Moment hierarchy for the spin-1 Heisenberg model on the doubled hexagonal close-packed lattice, J = (1, 0.5, 0.6)

Spins 1 sit on the infinite doubled hexagonal close-packed lattice (two copies, or layers, joined site by site). Its 3D cell has four sites (A1 to A4), and A1(1,0,0) is A1 shifted by (1,0,0) cells. Each cell's 26 bonds form three symmetry classes:
class 1, J₁ = 1: A1–A1(1,0,0), A1–A1(0,1,0), A1–A1(1,1,0), A2–A2(1,0,0), A2–A2(0,1,0), A2–A2(1,1,0), A3–A3(1,0,0), A3–A3(0,1,0), A3–A3(1,1,0), A4–A4(1,0,0), A4–A4(0,1,0), A4–A4(1,1,0) (in a layer, making sheets)
class 2, J₂ = 0.5: A1–A3, A1–A3(−1,0,0), A1–A3(0,1,0), A1–A3(0,0,−1), A1–A3(−1,0,−1), A1–A3(0,1,−1), A2–A4, A2–A4(−1,0,0), A2–A4(0,1,0), A2–A4(0,0,−1), A2–A4(−1,0,−1), A2–A4(0,1,−1) (in a layer, making separate nets)
class 3, J₃ = 0.6: A1–A2, A3–A4 (rungs, making dimers)
H = Σ J Sᵢ·Sⱼ counts each bond once, with ħ = 1. Bound the ground-state energy per site, e.

Bounds and proved ranges are rounded outwards (lower ends down, upper ends up), and a tiny safety margin can shift even round values. Gaps and percentages come from the printed numbers.

Let c₁, c₂, c₃ be the means of ⟨S·S⟩ over each class. Then e = 3c₁ + 1.5 c₂ + 0.3 c₃. Squares give a first bound. Their four-spin terms cancel by S×S = iS, and an unbonded pair is given its extreme S·S.
Let S be A1's spin, and L₁ the sum over A1(1,0,0), A1(−1,0,0), A1(0,1,0), A1(0,−1,0), A1(1,1,0), A1(−1,−1,0), L₂ the sum over A3, A3(−1,0,0), A3(0,1,0), A3(0,0,−1), A3(−1,0,−1), A3(0,1,−1) and L₃ the spin of A2. For U = −7.32 S − L₁ − 0.44 L₂ − 0.6 L₃ + iS×(L₁ + 0.44 L₂ + 0.61 L₃) and V = 7.32 + S·(L₁ + 0.44 L₂ + 0.61 L₃),
  0 ≤ U†·U + V² = 160.7472 + 40.92 S·L₁ + 18.744 S·L₂ + 25.5407 S·L₃ + 3L₁² + 2.64 L₁·L₂ + 3.64 L₁·L₃ + 0.5808 L₂² + 1.6016 L₂·L₃ + 1.1042 L₃².
On average S·L₁ = 6c₁, S·L₂ = 6c₂, S·L₃ = c₃, L₁² ≤ 30 + 12c₁, L₁·L₂ ≤ 24 + 12c₂, L₁·L₃ ≤ 6, L₂² ≤ 30 + 12c₁, L₂·L₃ ≤ 6 and L₃² = 2, so 288.4896 c₁ + 144.144 c₂ + 25.5407 c₃ ≥ −365.1892.
Multiplying by 0.0104 gives e ≥ −3.79797 + R, with the remainder R = −0.0003 c₁ + 0.00091 c₂ + 0.03438 c₃ (rounded away from zero). Since c₁ ≤ 1, c₂ ≥ −2 and c₃ ≥ −2, R ≥ −0.07088. So e ≥ −3.8689.

Any state bounds e from above. These repeat a unit along the given cell vectors, perhaps with commuting or disjoint gates on top, so that interval arithmetic can evaluate them on the infinite lattice.
optimized unit | repeated by | e ≤
20 unentangled spins | (3,1,0) (1,2,0) (0,0,1) | −1.9180
20 spins with 130 commuting gates exp(−iθSᶻSᶻ), one a bond, in local axes | (3,1,0) (1,2,0) (0,0,1) | −2.1717
two 10-site clusters | (3,1,0) (1,2,0) (0,0,1) | −2.0320
two 10-site clusters joined by four 3-site and four 2-site gates | (3,1,0) (1,2,0) (0,0,1) | −2.1115

The matrix ⟨P†Q⟩ over any list of operators is positive semidefinite in every state. A ground state averaged over symmetries keeps its energy, so entries can be equated under translations and 48 point operations, and many vanish or coincide by spin symmetries and time reversal. Optimizing over the remaining entries, or moments, is a semidefinite program, whose dual certificate is verified in interval arithmetic. The list is centred on A1, with 1 included, and reach is the sum of an operator's sites' distances from the centre, in bonds. For example, with A1, A1(1,0,0), A3 as sites 0 to 2, the matrix's real part, summed over components, includes
P \ Q | S₀ | S₁ | S₂ | iS₀×S₁ | iS₀×S₂
S₀ | 2 | c₁ | c₂ | −c₁ | −c₂
S₁ | c₁ | 2 | c₂ | c₁ | 0
S₂ | c₂ | c₂ | 2 | 0 | c₂
iS₀×S₁ | −c₁ | c₁ | 0 | 4 − c₁ − ⟨(S₀·S₁)²⟩ | 2c₂ − Re⟨(S₀·S₁)(S₀·S₂)⟩
iS₀×S₂ | −c₂ | 0 | c₂ | 2c₂ − Re⟨(S₀·S₁)(S₀·S₂)⟩ | 4 − c₂ − ⟨(S₀·S₂)²⟩

rung | operators added (how many) | moments | e ≥ | relative gap to −2.1717 | uncertified c₁, c₂, c₃ | seconds
1 | Sᵢ to reach 1 (14) | 11 | −3.8501 | 77% | −0.92, −0.33, −2.00 | <0.1
2 | Sᵢ to reach 2 (70) | 53 | −3.8501 | 77% | −0.92, −0.33, −2.00 | <0.1
3 | Sᵢ·Sⱼ on bonds to reach 4 (277) | 712 | −3.8501 | 77% | −0.92, −0.33, −2.00 | 2
4 | Sᵢ×Sⱼ on bonds to reach 3 (145) | 1296 | −2.4862 | 14% | −0.60, −0.23, −1.11 | 5
5 | rank-2 SᵢSⱼ on bonds to reach 3 (145) | 1296 | −2.4862 | 14% | −0.60, −0.23, −1.11 | 5
6 | Sᵢ to reach 3 (210); Sᵢ×Sⱼ on bonds to reach 4 (277); rank-2 SᵢSⱼ on bonds to reach 4 (277) | 2043 | −2.4495 | 13% | −0.60, −0.22, −1.09 | 24
Rank 2 is the symmetric traceless part of the tensor product. Three-spin products live on connected triples, as Sᵢ(Sⱼ·Sₖ) and Sᵢ·(Sⱼ×Sₖ). Here and below, a list inherits the bound of any list that it contains, where that is higher than its own solve gave.

Starting from rung 5's −2.4862, each group of operators is either dropped or extended by one shell, and the extensions' gains were used to choose rung 6:
operators | e ≥ if dropped | next reach (how many) | moments | e ≥ if extended
Sᵢ | −3.7507 | 3 (210) | 1389 | −2.4510
Sᵢ·Sⱼ on bonds | −3.1650 | not run | – | –
Sᵢ×Sⱼ on bonds | −3.8501 | 4 (277) | 1950 | −2.4779
rank-2 SᵢSⱼ on bonds | −2.4862 | 4 (277) | 1950 | −2.4862
three-spin products | absent | 2 (312) | 2937 | −2.4607
Dropping Sᵢ×Sⱼ on bonds costs most, 1.3639 or 434% of that rung's gap. Of the extensions that were run, that of Sᵢ gains most, 0.0352 or 11% of that rung's gap.

Rung 6 raises the −3.8689 worked out above to −2.4495, with a separate certificate that isn't printed. So −2.4495 ≤ e ≤ −2.1717, which is 0.2537 to 0.5315 below the unentangled state's −1.9180. Minimizing and maximizing a mean under rung 5 and e ≤ −2.1717 bounds it too.
symmetry-averaged mean | rung 6, uncertified | best trial state | proved range
c₁ | −0.595 | −0.509 | −0.688 to −0.338
c₂ | −0.224 | −0.220 | −0.538 to 0.085
c₃ | −1.090 | −1.048 | −1.670 to 0.201
S·S on A1–A3(1,1,0) (2 steps) | 0.449 | not run | ≥ −0.322
S·S on A1–A4 (2 steps) | 0.193 | not run | −0.298 to 0.589
S·S on A1–A4(1,1,0) (3 steps) | −0.334 | not run | −1.393 to 0.665
S·S on A1–A2(0,0,1) (3 steps) | −0.918 | not run | not run

At other values of J₃, rung 5 and a state with commuting gates, its repeating unit and angles chosen afresh for each row, give these bounds, beside the rung's uncertified means:
J₃ | e ≥ | e ≤ | relative gap | c₁ | c₂ | c₃ | S·S on A1–A3(1,1,0)
0 | −2.2321 | −1.8824 | 19% | −0.62 | −0.24 | 0.00 | 0.46
0.2 | −2.2908 | −1.9596 | 17% | −0.62 | −0.24 | −0.79 | 0.43
0.4 | −2.3810 | −2.0695 | 15% | −0.61 | −0.23 | −0.99 | 0.41
0.8 | −2.6015 | −2.2789 | 14% | −0.60 | −0.22 | −1.19 | 0.40
1 | −2.7242 | −2.3909 | 14% | −0.59 | −0.22 | −1.26 | 0.40
1.4 | −2.9871 | −2.6275 | 14% | −0.57 | −0.21 | −1.36 | 0.39